9 repelling beads joined by 8 springs into a star with arms of 1, 1, 1, 2 and 3 springs

Classical beads a to i move in a plane. Each of the springs ab, bc, cd, ce, cf, cg, gh, hi has the energy r²/2, and each of the 36 pairs of beads adds 1/r³, r being their distance. Springs can cross. Enclose the lowest energy E₀.

Bounds are rounded outwards (lower ones down, upper ones up), the best c down, and energies in other dimensions up. Unless stated otherwise, gaps come from the printed bounds, and shares of the gap are rounded so that they add up.

For any w > 0, 1/r³ ≥ m(w) − wr²/2 with m = (5/2)(w/3)^(3/5), and equality at w = 3/r⁵. Giving each pair a weight w leaves Σ m(w) plus a quadratic form in the positions, with the matrix Ω = L − L(w), where L is the springs' graph Laplacian and L(w) that of the weights. So Ω ⪰ 0 proves E₀ ≥ Σ m(w).

Equal weights. The degrees are 1, 2, 5, 1, 1, 1, 2, 2, 1, and det(λ − L) = λ(λ − 1)²(λ⁶ − 14λ⁵ + 70λ⁴ − 158λ³ + 163λ² − 68λ + 9). Its lowest nonzero root, 0.2483, must cover the eigenvalue 9w of L(w), so w = 0.02758 (rounded down) and E₀ ≥ 5.39.

Paths. There are 8, 13, 9, 5, 1 pairs at graph distances D = 1, 2, 3, 4, 5. Try w = c/D⁵. By Cauchy–Schwarz a pair's r² is at most D times the sum of r² along a shortest path, so it loads each spring there by c/D⁴, shared equally among such paths. The loads, divided by c, are
cg: 1 + 5/16 + 6/81 + 5/256 + 1/625 = 1.4077
bc: 1 + 5/16 + 5/81 + 2/256 + 1/625 = 1.3836
cd ce cf: 1 + 4/16 + 2/81 + 1/256 = 1.2786
gh: 1 + 2/16 + 5/81 + 5/256 + 1/625 = 1.2079
ab: 1 + 1/16 + 4/81 + 1/256 + 1/625 = 1.1174
hi: 1 + 1/16 + 1/81 + 4/256 + 1/625 = 1.0921
Loads up to 1 keep Ω ⪰ 0, so c ≈ 0.7104. The unrounded c gives m ≈ 1.0533, 0.1317, 0.0390, 0.0165, 0.0084 and E₀ ≥ 10.58. Testing Ω directly allows c = 0.801, for 11.37.

Free weights. E is convex in the Gram matrix of the beads, so its minimum in 8 dimensions is easy to find, and its unrounded distances give the best w, here rounded down.
pairs | D | r | w | m | r in 2D
ab | 1 | 1.279 | 0.875 | 1.1936 | 1.29
bc | 1 | 1.392 | 0.575 | 0.9278 | 1.45
cd ce cf | 1 | 1.358 | 0.648 | 0.9968 | 1.38–1.40
cg | 1 | 1.398 | 0.56 | 0.9132 | 1.46
gh | 1 | 1.303 | 0.799 | 1.1303 | 1.31
hi | 1 | 1.269 | 0.912 | 1.2237 | 1.27
ac | 2 | 2.670 | 0.022 | 0.1310 | 2.73
bd be bf | 2 | 2.171 | 0.0622 | 0.2443 | 1.67–2.69
bg | 2 | 2.277 | 0.049 | 0.2117 | 2.77
ch | 2 | 2.701 | 0.0208 | 0.1266 | 2.77
de df ef | 2 | 2.117 | 0.0706 | 0.2636 | 1.61–2.65
dg eg fg | 2 | 2.187 | 0.06 | 0.2391 | 1.69–2.71
gi | 2 | 2.571 | 0.0266 | 0.1468 | 2.58
ad ae af | 3 | 3.273 | 0.00798 | 0.0713 | 2.66–3.93
ag | 3 | 3.419 | 0.00641 | 0.0625 | 4.02
bh | 3 | 3.440 | 0.00622 | 0.0614 | 4.04
ci | 3 | 3.969 | 0.00304 | 0.0399 | 4.04
dh eh fh | 3 | 3.316 | 0.00748 | 0.0686 | 2.70–3.97
ah | 4 | 4.434 | 0.00175 | 0.0287 | 5.25
bi | 4 | 4.646 | 0.00138 | 0.0249 | 5.29
di ei fi | 4 | 4.506 | 0.00161 | 0.0273 | 3.85–5.22
ai | 5 | 5.542 | 0.000573 | 0.0147 | 6.48
Ω has the diagonal 0.07, 0.307, 1.875, 0.072, 0.072, 0.072, 0.379, 0.238, 0.052, and exact elimination finds only the positive pivots 0.07, 0.08, 0.109, 0.001, 0.001, 0.001, 0.05, 0.004. So E₀ ≥ 11.96. Weights of 14 digits (<0.01 s) give 11.97, and with the best of 150 descents in 2D,
11.97 ≤ E₀ ≤ 12.52.

Relative to the upper bound, the gap is 57% with equal weights, 15% with paths, 9.2% with the best c and 4.4% with free weights. The relaxed optimum spans 4 dimensions (numerically), with Σx² = 24.1, 6.96, 2.24, 2.24 along its principal axes. The trial has Σx² = 32.6, 6.32. Of the gap, from unrounded values, 0.1% is the quadratic form Ω, and the tangents lose 99.9%, led by the rows of de (26.8%), bd (26.6%) and dg (25.9%). The best energies found in 1D (19.11) and in 3D (12.10) obey the same bound.